Quantum free energy of two trapped particles with a quartic bond at T = 1/3

With ħ and Boltzmann's constant 1, H = (p_x² + p_y²)/2 + V on the whole plane, and V = x² + (1/2)y² + (1/2)(x − y)⁴. Bound F = −T ln Z, where Z = tr e^(−H/T).

Bounds are rounded outwards (lower ones down, upper ones up), and the gaps between them come from the printed numbers, unless stated otherwise.

Expanded, V = (1/2)x⁴ − 2x³y + 3x²y² − 2xy³ + (1/2)y⁴ + x² + (1/2)y².

Take a Gaussian state centred at 0 with covariances [7/25, 3/25; 3/25, 9/25] in position and [31/29, −9/29; −9/29, 25/29] in momentum. By Wick, ⟨x⁴⟩ = 147/625, ⟨x³y⟩ = 63/625, ⟨x²y²⟩ = 81/625, ⟨xy³⟩ = 81/625, ⟨y⁴⟩ = 243/625, ⟨x²⟩ = 7/25 and ⟨y²⟩ = 9/25, so ⟨H⟩ = 28/29 + 147/1250 − 126/625 + 243/625 − 162/625 + 243/1250 + 7/25 + 9/50 = 483/290. The covariances' product has eigenvalues (n + ½)² = (194 − 4√10)/725, (194 + 4√10)/725, and those Bose occupations give the entropy S = Σ[(n + 1)ln(n + 1) − n ln n] ≈ 0.1505. Any state has ⟨H⟩ − TS ≥ F (Gibbs–Bogoliubov), so F ≤ 1.6154.

Oscillator states |n,m⟩ of frequencies 7/3 and 2 have ⟨H⟩ ≈ 0.13776n² + 0.64286nm + 0.18750m² + 2.0544n + 1.7589m + 1.7460, whose lowest values are 1.746, 3.692, 3.938, 6.014, 6.406, 6.527. By Peierls's inequality their Boltzmann factors sum to at most Z, so all those with n, m ≤ 17 together give F ≤ 1.7446.

From below, V = (3/2)x² − xy + y² − 1/8 + P with P = (1/2)(x² − 2xy + y² − 1/2)² ≥ 0. Dropping P lowers every level, and leaves a harmonic well with floor −1/8, Hessian [3, −1; −1, 2] and ω² = (5 − √5)/2, (5 + √5)/2. The floor plus Σ T ln(2 sinh(ω/2T)), about −0.1250 + 0.5778 + 0.9499, gives F ≥ 1.4027.

Golden–Thompson, tr e^(A+B) ≤ tr e^A e^B, puts F above its classical value: Z ≤ (T/2π) ∫e^(−V/T). The first factor is 0.05305, and interval arithmetic puts the integral at most 1.0801, so F ≥ 0.9531.

Jensen's inequality for paths about their centroid (Feynman–Hibbs) smears V with variance 1/(12T) = 1/4 into (1/2)x⁴ − 2x³y + 3x²y² − 2xy³ + (1/2)y⁴ + (5/2)x² − 3xy + 2y² + 3/4. The same formula then bounds Z from below, with an integral of at least 0.06447, so F ≤ 1.8927.

Another split, picked for its gap in a larger basis, is V = 3x² − 4xy + (5/2)y² − 2 + P with P = (1/2)(x² − 2xy + y² − 2)². Now keep P, and let Π project on the harmonic well's states of few quanta. The levels of ΠHΠ bound F from above. Replacing P by the smaller PΠ(ΠPΠ)⁻¹ΠP (Bazley–Fox) bounds it from below, and changes only finitely many harmonic levels, so the rest sum exactly. Gaps are relative to the estimated mean energy above V's minimum, Δ ≈ 1.65.
quanta | states | F ≥ | F ≤ | gap/Δ | time
1 | 3 | 1.578 | 1.649 | 4.3% | <0.01 s
2 | 6 | 1.5988 | 1.6083 | 0.58% | <0.01 s
4 | 15 | 1.60087 | 1.60125 | 0.023% | <0.01 s
6 | 28 | 1.60092 | 1.60103 | 0.0067% | 0.01 s
8 | 45 | 1.6009284 | 1.6009372 | 0.00053% | 0.01 s
12 | 91 | 1.6009300 | 1.6009304 | 2.4×10⁻⁵% | 0.03 s
With 15 states the first levels lie in [1.6103, 1.6105], [2.810, 2.819], [4.012, 4.022], [4.04, 4.08], [5.21, 5.27], [5.26, 5.30]. With the first split, 45 states would leave an unrounded gap of 0.021% of Δ.

These are the bounds on F over a range of temperatures, with each simple method's parameters chosen anew.
T | harmonic: F ≥ | classical: F ≥ | 91 states | Gaussian: F ≤ | Peierls: F ≤ | Hibbs: F ≤
2/3 | 1.248 | 1.056 | [1.473, 1.474] | 1.490 | 1.686 | 1.528
1/3 | 1.402 | 0.953 | [1.600, 1.601] | 1.616 | 1.745 | 1.893
1/6 | 1.413 | 0.692 | [1.610, 1.611] | 1.623 | 1.745 | 3.098
1/12 | 1.413 | 0.455 | [1.610, 1.611] | 1.623 | 1.745 | 8.066